A particle in a floor plan of eleven rectangles

· · A · · ·
B C D E F G
H I J K · ·

The columns are 1, 2, 4, 1, 4 and 4 wide, and the rows, from the top, 3, 2 and 3 high. Bound the lowest eigenvalue λ of the continuum −∇² in the lettered region, with ψ = 0 on its walls. How much does λ rise when one rectangle is removed?

Bounds, including those on each rise, are rounded outwards (lower ones down, upper ones up). Gaps and rises come from the printed bounds.

Enlarging the region lowers λ, so the enclosing 16×8 box gives λ ≥ π²(1/256 + 1/64) ≥ 0.1927. Rounding it into a disc of the same area 68 also lowers it (Faber–Krahn), so λ ≥ 2.4048²π/68 ≥ 0.2671. Along a wall-to-wall chord of length ℓ, the kinetic energy is at least π²/ℓ² per unit probability. Summed over the axis-parallel chords through a point, 1/ℓ² is 1/256 + 1/64 = 5/256 in D; 1/64 + 1/64 = 1/32 in J; 1/256 + 1/25 = 281/6400 in B, C and E; 1/64 + 1/25 = 89/1600 in H, I and K; 1/64 + 1/16 = 5/64 in A; 1/256 + 1/4 = 65/256 in F and G. So λ ≥ 5π²/256 ≥ 0.1927.

The inscribed 8×5 rectangle BCDEHIJK gives λ ≤ 89π²/1600 ≤ 0.5490. A better trial state mixes the normalized ground states of two rectangles, each extended by zero: u₁ on BCDEHIJK (8×5, level 0.5490) and u₂ on ADJ (4×8, level 0.7711). Where they overlap, (∫uᵢuⱼ, ∫∇uᵢ·∇uⱼ) is (0.598, 0.185) for u₁u₂. These are rounded to the safe side, and ψ = 5u₁ + 2u₂ has ∫ψ² ≥ 40.96 and ∫|∇ψ|² ≤ 20.5094, so λ ≤ 0.5008.

Hersch's method gives each shared edge its own number p, and adds p∫ψ² over that edge to the energy on one side and −p∫ψ² on the other, which changes nothing in total. Each rectangle then separates into intervals with these Robin coefficients at their ends (∞ at walls), and λ is at least the lowest rectangle's level. The table gives each interval's two coefficients and its ground state, with rounded constants and coordinates measured within the rectangle, and adds up the exact levels, each rounded down.

rectangle | x ends: ground state | y ends: ground state | level ≥
A | (∞, ∞): sin(πx/4) | (−0.51, ∞): sinh(0.443(3−y)) | 0.616 − 0.197 = 0.419
B | (∞, −0.99): sin(0.173x) | (−0.2, ∞): sin(0.632(2−y)) | 0.029 + 0.399 = 0.428
C | (0.99, −0.45): sinh(0.361x + 0.38) | (−0.06, ∞): sin(0.745(2−y)) | −0.131 + 0.555 = 0.424
D | (0.45, 0.86): sin(0.462(4−x) + 0.49) | (0.03, 0.51): cos(0.454y − 0.066) | 0.213 + 0.206 = 0.419
E | (−0.86, 1.43): sinh(0.747(1−x) + 0.58) | (0.43, ∞): sin(0.990(2−y)) | −0.558 + 0.980 = 0.422
F | (−1.43, 1.43): exp(−1.43x) | (∞, ∞): sin(πy/2) | −2.045 + 2.467 = 0.422
G | (−1.43, ∞): sinh(1.43(4−x)) | (∞, ∞): sin(πy/2) | −2.045 + 2.467 = 0.422
H | (∞, −0.99): sin(0.173x) | (∞, 0.2): sin(0.627y) | 0.029 + 0.392 = 0.421
I | (0.99, −0.22): sin(0.331x + 0.32) | (∞, 0.06): sin(0.559y) | 0.109 + 0.312 = 0.421
J | (0.22, 0.82): sin(0.403(4−x) + 0.46) | (∞, −0.03): sin(0.504y) | 0.162 + 0.253 = 0.415
K | (−0.82, ∞): sin(0.722(1−x)) | (∞, −0.43): sinh(0.320y) | 0.520 − 0.103 = 0.417

Hence λ ≥ 0.415, set by J. Subdividing tightens this. Each row below uses the optimal p on its grid for the lower bound, and Rayleigh–Ritz with piecewise biquadratic functions for the upper one. Graded parts grow as 1:3:5:… from both ends.

parts per side | numbers p | functions | lower | upper | gap/upper | time
1 | 13 | 27 | 0.419 | 0.451 | 7.1% | 8 ms
2 equal | 70 | 141 | 0.425 | 0.446 | 4.7% | 20 ms
4 equal | 316 | 633 | 0.433 | 0.444 | 2.5% | 40 ms
8 equal | 1336 | 2673 | 0.4384 | 0.4430 | 1.0% | 0.1 s
8 graded | 1336 | 2673 | 0.4404 | 0.4426 | 0.50% | 0.1 s
16 graded | 5488 | 10977 | 0.44184 | 0.44246 | 0.14% | 0.9 s

The certificate's 0.415 closes 84% of the gap between Faber–Krahn's 0.2671 and the upper bound 0.44246.

Removing a rectangle can only raise λ. The same method encloses the new level, here for seven of the rectangles, favouring the well-occupied ones, beside the (uncertified) probability that each held before. Rises are measured from [0.44184, 0.44246].

removed | probability | lower | upper | rise
A | 7.0% | 0.5451 | 0.5453 | 23% to 24%
D, which cuts off A | 37% | 1.070 | 1.074 | 141% to 144%
E, which cuts off FG | 1.0% | 0.4889 | 0.4901 | 10% to 11%
F, which cuts off G | <0.1% | 0.4471 | 0.4481 | 1.0% to 1.5%
H | 0.4% | 0.4629 | 0.4641 | 4.6% to 5.1%
I | 9.7% | 0.5747 | 0.5766 | 29% to 31%
J | 38% | 0.9402 | 0.9425 | 112% to 114%